Frustrating spins 3/2 on an edge-capped square

All 5 sites have spin s = 3/2. H = Σ J Sᵢ·Sⱼ over 6 bonds:
J = 1 on 1–4, 1–5, 2–3, 2–5
J = x on 1–2, 3–4
As x rises from 0, bound the first point x* at which the ground state's total spin changes.

Bounds are rounded outwards (lower ones down, upper ones up), and the intercepts and slopes of the states' lines are rounded up. Percentages come from the printed bounds.

Write H = A + xB. For x ≤ 0, Lieb–Mattis applies to the sublattices {1,2} and {3,4,5}, of spins 2×3/2 = 3 and 3×3/2 = 9/2, so S = 3/2. Let E be the lowest energy with S = 3/2, and F that of the other 7 sectors. Certified diagonalization (<0.1 s) gives, at x = 0:
S | multiplets | energy ≥ | slope ⟨B⟩ ≤
1/2 | 20 | −10.854 | 0.118
3/2 | 34 | −11.719 | 3.578
5/2 | 36 | −10.005 | 3.890
7/2 | 30 | −7.665 | 4.101
9/2 | 20 | −4.667 | 4.300
The 3 sectors left out have energy ≥ −0.955.

Split B into solvable pieces:
  S₁·S₂ ≥ −(3/2)×(3/2 + 1) = −3.75
  S₃·S₄ ≥ −(3/2)×(3/2 + 1) = −3.75
So B ≥ −3.75 − 3.75 = −7.5. By Weyl, F ≥ −10.854 − 7.5x while E's state at x = 0 gives E ≤ −11.718 + 3.578x, so x* ≥ 0.864/11.078 ≥ 0.0779.

E and F are concave, so they lie above their chords and below their states' lines ⟨A⟩ + x⟨B⟩. The spin holds while one of E's lines is under F's chords, and has changed once one of F's lines is under E's chords. A coarse scan first finds the spin changed at x = 0.5, so start there.
x = 0.5: E ≥ −10.774 with line −10.19 − 1.165x, and F ≥ −11.353 (S = 1/2) with line −10.132 − 2.44x.
  −11.718 + 3.578x minus F's chord is −0.864 at 0 and 1.424 at 0.5, so x* ≥ 0.5×0.864/2.288 ≥ 0.18.
  −10.132 − 2.44x minus E's chord is 1.587 at 0 and −0.578 at 0.5, so x* ≤ 0.5×1.587/2.165 ≤ 0.37.
x = 0.3: E ≥ −10.852 with line −11.386 + 1.782x, and F ≥ −10.993 (S = 1/2) with line −10.636 − 1.184x.
  −11.386 + 1.782x minus F's chord is −0.532 at 0 and 0.1416 at 0.3, so x* ≥ 0.3×0.532/0.6736 ≥ 0.236.
  −10.636 − 1.184x minus E's chord is 1.083 at 0 and −0.1392 at 0.3, so x* ≤ 0.3×1.083/1.2222 ≤ 0.266.
x = 0.25: E ≥ −10.9539 with line −11.5249 + 2.2845x, and F ≥ −10.9399 (S = 1/2) with line −10.7133 − 0.9061x.
  [0, 0.25] is safe: at worst, at 0.25, −10.953 < −10.940.
  −11.5249 + 2.2845x minus F's chord is −0.013875 at 0.25 and 0.15345 at 0.3, so x* ≥ 0.25 + 0.05×0.013875/0.167325 ≥ 0.2541.
  −10.7133 − 0.9061x minus E's chord is 0.014075 at 0.25 and −0.13313 at 0.3, so x* ≤ 0.25 + 0.05×0.014075/0.147205 ≤ 0.2548.

So 0.2541 ≤ x* ≤ 0.2548. The width is 0.28% of the lower end, and Weyl's bound reached 31% of that end. To first order in x, S = 1/2 would cross at (−10.854 + 11.719)/(3.578 − 0.118) ≈ 0.250. Classical spins start to cant near 0.191. Further diagonalization finds a ground state with S = 1/2 at x = 0.256, 0.5, 1, 1.5 and 2; S = 3/2 at x = 3, 5 and 10.